Adsorbed layer on the stuffed kagome lattice, with V₁, V₁′, V₂′, V₃′ and ε_B

The infinite stuffed kagome lattice consists of the integer points (x, y), of type A where x and y are both even and B elsewhere, with metric R² = x² + xy + y². Each site has an occupation n = 0 or 1, and H = Σ V nᵢnⱼ, counting each pair once, with couplings labelled by symmetry class. A particle also costs ε_B on type B. The particles model adatoms on the top (A) and bridge (B) sites of a close-packed layer, ignoring any lower symmetry of the substrate.

class | R² | example | pairs per site
1 | 1 | (0,0) to (1,0), A–B | 3/2
1′ | 1 | (1,0) to (0,1), B–B | 3/2
2′ | 3 | (−1,0) to (0,1), B–B | 3/2
3′ | 4 | (0,0) to (2,0), A–A | 3/4

Bound the least energy per site E₀ at each coverage θ from 0 to 1/2, for (V₁, V₁′, V₂′, V₃′, ε_B) = (5, 2, 5, 2, 0) and (4, 1, 1, 1, 2).

With spatial averages θ = ⟨n⟩ and P = ⟨nᵢnⱼ⟩, the energy per site is E = (3/2)V₁P₁ + (3/2)V₁′P₁′ + (3/2)V₂′P₂′ + (3/4)V₃′P₃′ + (3/4)ε_B θ_B. An inequality that holds in every state of a small cluster can be averaged over all the cluster's symmetry images. That makes it a linear constraint on these moments in any configuration, periodic or not. Below, a, b, c, … are the values on a cluster's sites, in order, and brackets give the classes of their pairs. Coexisting domains of two structures attain the chord between their points (θ, E). Kanamori's method proves a chord to be E₀ by writing E minus the chord as a sum of nonnegative terms. Overall θ = (θ_A + 3θ_B)/4.

For (5, 2, 5, 2, 0), E = (15/2)P₁ + 3P₁′ + (15/2)P₂′ + (3/2)P₃′. A search of periodic cells suggests these structures, with moments (θ_A, θ_B, P₁, P₁′, P₂′, P₃′):
I: the empty lattice; (0, 0, 0, 0, 0, 0); θ = 0, E = 0
II: particles only at (0,1), with periods (2,0), (0,2) (4-site cell); (0, 1/3, 0, 0, 0, 0); θ = 1/4, E = 0
III: particles only at (0,0), (1,0), (3,0), (1,2), with periods (2,2), (−2,4) (12-site √3×√3 cell); (1/3, 1/3, 1/9, 0, 0, 0); θ = 1/3, E = 5/6
IV: particles only at (0,0), (1,1), (3,1), (0,3), (1,3), with periods (2,2), (−2,4) (12-site √3×√3 cell); (1/3, 4/9, 1/9, 1/9, 1/9, 0); θ = 5/12, E = 2
V: particles only at (0,0), (1,1), (1,2), (1,3), with periods (2,0), (−2,4) (8-site cell); (1/2, 1/2, 1/6, 1/6, 1/6, 1/6); θ = 1/2, E = 13/4

Chord I–II is exact, as E = (15/2)P₁ + 3P₁′ + (15/2)P₂′ + (3/2)P₃′ ≥ 0.
On the centred triangle a (1,−1), b (−1,0), c (0,0), d (0,1) [types BBAB; ac, bc, cd in class 1; ab, ad, bd in 2′], the integer N = a+b+c+d has ⟨N⟩ = θ_A + 3θ_B and ⟨N²⟩ = θ_A + 3θ_B + 6P₁ + 6P₂′, so (N−1)(N−2) ≥ 0 gives L₁ = 1 − θ_A − 3θ_B + 3P₁ + 3P₂′ ≥ 0.
Chord II–III is exact, as E − (10θ − 5/2) = (5/2)L₁ + 3P₁′ + (3/2)P₃′ ≥ 0.
On the equilateral triangle a (0,0), b (2,0), c (0,2) [types AAA; all pairs in class 3′], (a+b+c−1)(a+b+c−2) ≥ 0 gives L₂ = 1 − 3θ_A + 3P₃′ ≥ 0.
On (1,0), (0,1), (1,1) [types BBB; all pairs in class 1′], (a+b+c−1)(a+b+c−2) ≥ 0 gives L₃ = 1 − 3θ_B + 3P₁′ ≥ 0.
Chord III–IV is exact, as E − (14θ − 23/6) = (5/2)L₁ + (1/3)L₂ + L₃ + (1/2)P₃′ ≥ 0.
On (1,−1), (−1,0), (0,1) [types BBB; all pairs in class 2′], (a+b+c−1)(a+b+c−2) ≥ 0 gives L₄ = 1 − 3θ_B + 3P₂′ ≥ 0.
On a (0,0), b (1,0), c (2,0), d (0,1), e (1,1), f (2,1), g (0,2) [types ABABBBA], add these lines, whose means follow the arrows:
  −g − 4(a + c) → −9θ_A
  −4(b + d + e) → −12θ_B
  2(ab + ad + bc + ce + dg + eg) → 12P₁
  2(bd + be + de) → 6P₁′
  3bf → 3P₂′
  2(ac + ag + cg) → 6P₃′
  2(ae + cd) − bg − 3fg → 0, in a further class 2, with R² = 3
Over 2⁷ states the least sum is −6, so L₅ = 2 − 3θ_A − 4θ_B + 4P₁ + 2P₁′ + P₂′ + 2P₃′ ≥ 0.
Chord IV–V is exact, as E − (15θ − 17/4) = (3/2)L₁ + (1/2)L₃ + (3/4)L₄ + (3/4)L₅ ≥ 0.

So at chemical potential μ the ground state has θ = 1/4 for 0 < μ < 10, θ = 1/3 for 10 < μ < 14 and θ = 5/12 for 14 < μ < 15. A linear program at fixed θ also bounds E₀, starting from the range that the one-site moments leave each term alone (Fréchet's inequalities). The table gives its bound at the θ of II, III, IV and V as larger clusters are admitted, and the worst gap there, relative to the 13/8 by which V beats a random arrangement with the same θ, which has E = 39/8.

θ | 1/4 | 1/3 | 5/12 | 1/2 | gap
each term alone (Fréchet) | 0 | 0 | 0 | 0 | 200%
plus L on ≤ 3 sites | 0 | 0 | 1/2 | 2 | 92%
plus L on ≤ 4 sites | 0 | 5/6 | 2 | 19/6 | 5.1%
plus L on ≤ 7 sites | 0 | 5/6 | 2 | 13/4 | 0

For (4, 1, 1, 1, 2), E = (3/2)θ_B + 6P₁ + (3/2)P₁′ + (3/2)P₂′ + (3/4)P₃′. The candidates are:
I: θ = 0, E = 0
VI: particles only at (0,0), with periods (2,2), (−2,4) (12-site √3×√3 cell); (1/3, 0, 0, 0, 0, 0); θ = 1/12, E = 0
VII: particles only where 2x + y ≡ 0 mod 6 (12-site √3×√3 cell); (1/3, 1/9, 0, 0, 0, 0); θ = 1/6, E = 1/6
VIII: particles only where 2x + y ≡ 0 mod 4 (8-site cell); (1/2, 1/6, 0, 0, 0, 1/6); θ = 1/4, E = 3/8
IX: particles only at (0,0), (1,1), (2,1), (1,2), (3,2), (2,3), (3,3), with periods (4,0), (0,4) (16-site 2×2 cell); (1/4, 1/2, 0, 1/4, 1/4, 0); θ = 7/16, E = 3/2
X: particles only where x + y ≡ 1 mod 2 (4-site cell); (0, 2/3, 0, 1/3, 1/3, 0); θ = 1/2, E = 2

Chord I–VI is exact, as E = (3/2)θ_B + 6P₁ + (3/2)P₁′ + (3/2)P₂′ + (3/4)P₃′ ≥ 0.
Chord VI–VII is exact, as E − (2θ − 1/6) = (1/6)L₂ + 6P₁ + (3/2)P₁′ + (3/2)P₂′ + (1/4)P₃′ ≥ 0.
On a (0,−1), b (1,−1), c (−1,0), d (0,0), e (1,0), f (2,0), g (−1,1), k (0,1), l (0,2) [types BBBABABBA], add:
  −3(f + l) − 4d → −10θ_A
  b + g − (a + c) − 3(e + k) → −6θ_B
  3(de + dk + ef + kl) + ad + bd + cd + dg → 16P₁
  2ek → 2P₁′
  ae + ag + bc + bk + ck + eg → 6P₂′
  6fl + 3(df + dl) → 12P₃′
  2(el + fk) − 2(bf + gl) → 0, in class 2
  af + cl − (bl + fg) → 0, in a further class 4, with R² = 7
Over 2⁹ states the least sum is −4, so L₆ = 2 − 5θ_A − 3θ_B + 8P₁ + P₁′ + 3P₂′ + 6P₃′ ≥ 0.
Chord VII–VIII is exact, as E − ((5/2)θ − 1/4) = (1/8)L₆ + 5P₁ + (11/8)P₁′ + (9/8)P₂′ ≥ 0.
On the rhombus a (0,0), b (1,0), c (−1,1), d (0,1) [types ABBB; ab, ac, ad in 1; bd, cd in 1′; bc in 2′], N = a+b+c+d has ⟨N⟩ = θ_A + 3θ_B and ⟨N²⟩ = θ_A + 3θ_B + 6P₁ + 4P₁′ + 2P₂′, so (N−1)(N−2) ≥ 0 gives L₇ = 1 − θ_A − 3θ_B + 3P₁ + 2P₁′ + P₂′ ≥ 0.
On a (1,−1), b (0,0), c (2,0), d (0,1) [types BAAB; ab, bd in 1; ac, cd in 2; ad in 2′; bc in 3′], N = a+b−c+d has ⟨N⟩ = 2θ_B and ⟨N²⟩ = 2θ_A + 2θ_B + 4P₁ + 2P₂′ − 2P₃′ − 4P₂, so N(N−1) ≥ 0 gives θ_A + 2P₁ + P₂′ − P₃′ − 2P₂ ≥ 0. On a (0,0), b (1,0), c (2,0), d (0,1), e (0,2) [types ABABA; ab, ad, bc, de in 1; bd in 1′; be, cd in 2; ac, ae, ce in 3′], N = a+b+c+d+e has ⟨N⟩ = 3θ_A + 2θ_B and ⟨N²⟩ = 3θ_A + 2θ_B + 8P₁ + 2P₁′ + 6P₃′ + 4P₂, so (N−1)(N−2) ≥ 0 gives 1 − 3θ_A − 2θ_B + 4P₁ + P₁′ + 3P₃′ + 2P₂ ≥ 0. Adding these two cancels P₂ and leaves L₈ = 1 − 2θ_A − 2θ_B + 6P₁ + P₁′ + P₂′ + 2P₃′ ≥ 0.
Chord VIII–IX is exact, as E − (6θ − 9/8) = (3/16)L₁ + (9/16)L₇ + (3/8)L₈ + (3/2)P₁ ≥ 0.
On (0,0), (1,0), (0,1) [types ABB; ab, ac in 1; bc in 1′], (a+b+c−1)(a+b+c−2) ≥ 0 gives L₉ = 1 − θ_A − 2θ_B + 2P₁ + P₁′ ≥ 0.
Chord IX–X is exact, as E − (8θ − 2) = (1/2)L₁ + (3/2)L₉ + (3/2)P₁ + (3/4)P₃′ ≥ 0.
So θ = 1/12 for 0 < μ < 2, θ = 1/6 for 2 < μ < 5/2, θ = 1/4 for 5/2 < μ < 6 and θ = 7/16 for 6 < μ < 8. At θ = 1/2 the linear program's bound, with Fréchet's inequalities always kept, drops from 2 to 15/8 without L₁ and 19/10 without L₉. No other single L matters there.

The searches whose results were kept took 0.4 s.